Building the Kantorovich potential of four electrons on 9 sites of a Lieb lattice

A finite lattice model has four electrons, at most one per site. The sites are A (1,0), B (2,0), C (3,0), D (0,2), E (2,2), F (3,2), G (4,2), H (0,3), J (2,3). The Coulomb pair energy 60/r is rounded to w = 60, 42, 30, 27, 21, 20, 19, 17, 15, 15, 14 at squared distances r² = 1, 2, 4, 5, 8, 9, 10, 13, 16, 17, 18. The mean occupations are ρ = A 0.2, B 0.2, C 0.6, D 0.8, E 0.6, F 0.6, G 0.4, H 0.2, J 0.4. A plan is a mixture of configurations (lists of occupied sites) with these means, and V is the least mean repulsion of any plan. No quantum state with these occupations has less.

The pair energies are
   B  C  D  E  F  G  H  J
A 60 30 27 27 21 17 19 19
B    60 21 30 27 21 17 20
C       17 27 30 27 14 19
D          30 20 15 60 27
E             60 30 27 60
F                60 19 42
G                   15 27
H                      30

Given any potential u on the sites, call a configuration's repulsion minus its sum of u its net energy. If c is the lowest of the 126 net energies, averaging gives V ≥ c + Σ u_i ρ_i. Start from u = 0. The lowest configuration is ACGH, so V ≥ c = 30 + 17 + 19 + 27 + 14 + 15 = 122.

If every lowest configuration has at most k electrons in a set S, but ρ(S) > k, raising u on S by δ gains δ(ρ(S) − k), until a fuller configuration ties. Each step scans many sets for an S with a large gain. It lists the configurations that are lowest, then one that ties with them soonest and its present net energy.
1. S = DEF has ρ = 2 but gets none from ACGH. BDGJ has 1 there, at 131, so δ = 9. Now u = (0, 0, 0, 9, 9, 9, 0, 0, 0), c = 122, V ≥ 140.
2. S = EFJ has ρ = 1.6 but gets at most 1 from ACGH, BDGJ. CDFJ has 2 there, at 155 − 9 − 9 = 137, so δ = 15. Now u = (0, 0, 0, 9, 24, 24, 0, 0, 15), c = 107, V ≥ 149.
3. S = EF has ρ = 1.2 but gets at most 1 from BDGJ, CDFJ. AEFH has 2 there, at 173 − 24 − 24 = 125, so δ = 18. Now u = (0, 0, 0, 9, 42, 42, 0, 0, 15), c = 89, V ≥ 152.6.
4. S = BDEG has ρ = 2 but gets 1 from AEFH, CDFJ. BDFJ has 2 there, at 157 − 9 − 42 − 15 = 91, so δ = 2. Now u = (0, 2, 0, 11, 44, 42, 2, 0, 15), c = 87, V ≥ 154.6.
5. S = G has ρ = 0.4 but gets none from AEFH, BDFJ, CDEF, CDFJ. BDEG has 1 there, at 147 − 2 − 11 − 44 − 2 = 88, so δ = 1. Now u = (0, 2, 0, 11, 44, 42, 3, 0, 15), c = 87, V ≥ 155.
6. S = ACG has ρ = 1.2 but gets at most 1 from AEFH, BDEG, BDFJ, CDEF, CDFJ. ADEG has 2 there, at 146 − 11 − 44 − 3 = 88, so δ = 1. Now u = (1, 2, 1, 11, 44, 42, 4, 0, 15), c = 86, V ≥ 155.2.

The lowest configurations can now be mixed into ρ, and such a plan attains the bound:
probability | configuration | repulsion | sum of u
0.4 | CDFJ | 17 + 30 + 19 + 20 + 27 + 42 = 155 | 69
0.2 | AEGH | 27 + 17 + 19 + 30 + 27 + 15 = 135 | 49
0.2 | BDEG | 21 + 30 + 21 + 30 + 15 + 30 = 147 | 61
0.2 | CDEF | 17 + 27 + 30 + 30 + 20 + 60 = 184 | 98
Hence V = 0.4·155 + 0.2·135 + 0.2·147 + 0.2·184 = 155.2, which is 55.44 below the mean field, Σ_{i<j} w_ij ρ_i ρ_j = 210.64. Relative to that 55.44, the gap was 60% initially, 27% after step 1, 4.7% after step 3 and 0.36% after step 5.

Other starting points would have given:
trial potential | u, rounded | lowest | V ≥ | gap
the Hartree potential Σ_{j≠i} w_ij ρ_j | 99, 119, 87, 79, 129, 124, 104, 109, 119 | BEGH, BGHJ | 100.8 | 98%
the Fermi–Amaldi potential, 3/4 of Σ_{j≠i} w_ij ρ_j | 74, 89, 65, 59, 97, 93, 78, 82, 89 | BGHJ | 108 | 85%
the potential of ρ less the one unit of charge nearest the site (its own first) | 69, 71, 69, 67, 105, 100, 68, 61, 83 | AEGH | 150.6 | 8.3%